Ground-state conditions on ⟨X⟩ for the transverse-field Ising ferromagnet on the columnar dimer square lattice, J = (−0.8, −1, −0.2), h = 2.5

Spins 1/2 with Pauli matrices X, Y, Z sit on the infinite columnar dimer square lattice. Its 2D cell has two sites (A1, A2), and A2(−1,0) is A2 shifted by (−1,0) cells. Each cell's four bonds form three symmetry classes:
class 1, J₁ = −0.8: A1–A2 (making dimers)
class 2, J₂ = −1: A1–A2(−1,0) (making dimers)
class 3, J₃ = −0.2: A1–A1(0,1), A2–A2(0,1) (making chains)
H = Σ J ZᵢZⱼ − h Σ Xᵢ counts each bond once, with h = 2.5. Bound x, the mean of ⟨X⟩ over the sites, from both sides, for every periodic state that has the least energy per site, e.

Bounds and ranges are rounded outwards (lower ends down, upper ends up). Widths and percentages come from the printed numbers.

Let z₁, z₂, z₃ be the means of ⟨ZZ⟩ over each class and x that of ⟨X⟩ over the sites. Then e = −0.4 z₁ − 0.5 z₂ − 0.2 z₃ − 2.5 x. A ground state is stationary, ⟨[H, O]⟩ = 0 for any local O. It is also stable, ⟨P†[H, P]⟩ ≥ 0, as no local operator P can lower its energy (Bratteli–Kishimoto–Robinson). Both conditions are linear in the state, so they survive averaging over symmetries.

Call A1 site 0 and its neighbours A2, A2(−1,0), A1(0,1), A1(0,−1) sites 1 to 4. Then
  [H, Z₀]/2i = 2.5 Y₀
  [H, Y₀]/2i = −2.5 Z₀ + 0.8 X₀Z₁ + X₀Z₂ + 0.2 X₀Z₃ + 0.2 X₀Z₄
For P = aZ₀ + ibY₀, stability reads a²(2.5 x) + 2ab(2.5) + b²(2.5 x + 0.8 z₁ + z₂ + 0.4 z₃) ≥ 0 for all real a and b. So x > 0 and, since |⟨ZZ⟩| ≤ 1, the determinant gives 2.5 x² + 2.2 x ≥ 2.5. That alone proves x ≥ 0.652.
Stationarity of Y₀Z₁, with equivalent strings merged, is
  0.8 x + 2.5 ⟨Y₀Y₁⟩ − 2.5 z₁ + ⟨X₀Z₁Z₂⟩ + 0.4 ⟨X₀Z₁Z₃⟩ = 0.

Any state bounds e from above. These repeat a unit along the given cell vectors, perhaps with commuting or disjoint gates on top, so that interval arithmetic can evaluate them on the infinite lattice.
optimized unit | repeated by | e ≤
two unentangled spins | (1,0) (0,1) | −2.5 + 10⁻⁶
two spins with 4 commuting gates exp(−iθSᶻSᶻ), one a bond, in local axes | (1,0) (0,1) | −2.5831
one 16-site cluster | (2,1) (0,4) | −2.5784
one 14-site cluster joined by one 4-site and one 3-site gate | (2,−3) (1,2) | −2.5831

The matrix ⟨P†Q⟩ over any list of operators is positive semidefinite in every state. A ground state averaged over symmetries keeps its energy, so entries can be equated under translations and 4 point operations, and many vanish or coincide by spin symmetries and time reversal. Optimizing over the remaining entries, or moments, is a semidefinite program, whose dual certificate is verified in interval arithmetic. The list is centred on A1, with 1 included, and reach is the sum of an operator's sites' distances from the centre, in bonds. This positivity uses X, Y, Z to reach 2 (39); H's own bond strings to reach 5 (36); other Pauli strings on bonds to reach 1 (32); products of spins two steps apart to reach 2 (126). Stability uses X, Y, Z to reach 2 (39); bond strings to reach 1 (36). The equations come from those short products O of two listed operators whose commutator needs no new moment. Each row minimizes and maximizes x, and also e where no trial energy is assumed.
row | constraints | moments | equations | x | width, of the possible 2 | e | seconds for x
1 | positivity, and e at most the unentangled state's | 1200 | 0 | 0.828 to 1.000 | 8.6% | ≥ −2.5890 | 2
2 | positivity, and e at most the best trial state's | 1200 | 0 | 0.936 to 0.979 | 2.2% | ≥ −2.5890 | 2
3 | positivity and stationarity, with no trial state | 1200 | 29 | −0.966 to 0.966 | 97% | −2.5890 to 2.5890 | 2
4 | row 3, and stability for P on one site | 1200 | 29 | 0.896 to 0.966 | 3.5% | −2.5890 to −2.5039 | 2
5 | row 3, and stability for sums of one-site operators | 1249 | 45 | 0.955 to 0.965 | 0.50% | −2.5884 to −2.5796 | 3
6 | row 5, with bond strings in those sums | 1451 | 111 | 0.961 to 0.965 | 0.20% | −2.5884 to −2.5871 | 5
7 | row 6 without stationarity | 1451 | 0 | 0.960 to 0.965 | 0.25% | −2.5887 to −2.5869 | 4
8 | row 6, and e at most the best trial state's | 1451 | 111 | 0.961 to 0.965 | 0.20% | ≥ −2.5884 | 6
9 | row 8 with longer lists | 3372 | 289 | 0.962 to 0.964 | 0.10% | ≥ −2.5879 | 51

Row 9 takes X, Y, Z to reach 3 (75); three-spin products to reach 2 (162) for positivity and X, Y, Z to reach 3 (75) for stability. The trial energy alone (row 2) leaves a window of 0.043, stability and stationarity alone (row 6) leave 0.004, and together (row 8) they leave 0.004. With no wavefunction at all, the conditions prove e ≤ −2.5871, which beats every trial state here.

The rows' certificates aren't printed. Row 9 gives the best lower bound on e, and row 6 the best upper one. So −2.5879 ≤ e ≤ −2.5871. Quantum Monte Carlo on 960 sites at temperature 1/10 gives an uncertified −2.5878 ± 0.0008.
The result is 0.962 ≤ x ≤ 0.964, from row 9. The unentangled state has 1.000, which is ruled out, and the best trial state has 0.966, which is ruled out. Row 8 also bounds other symmetry-averaged means:
mean | proved range
z₁ | 0.164 to 0.172
z₂ | 0.201 to 0.208
z₃ | 0.046 to 0.058
ZZ on A1–A2(0,1) (2 steps apart) | 0.017 to 0.035
ZZ on A1–A2(−1,1) (2 steps apart) | 0.022 to 0.038
ZZ on A1–A1(1,1) (3 steps apart) | −0.004 to 0.031

At other fields, row 6 needs no trial state to give:
h | x | e | width of e's range, relative to its lower end
1 | 0.484 to 0.817 | −1.3395 to −1.1935 | 11%
1.5 | 0.769 to 0.904 | −1.6698 to −1.6420 | 1.7%
2 | 0.928 to 0.945 | −2.1135 to −2.1088 | 0.22%
3 | 0.974 to 0.976 | −3.0729 to −3.0723 | 0.020%
3.5 | 0.981 to 0.983 | −3.5622 to −3.5618 | 0.011%
4.5 | 0.989 to 0.990 | −4.5481 to −4.5480 | 0.0022%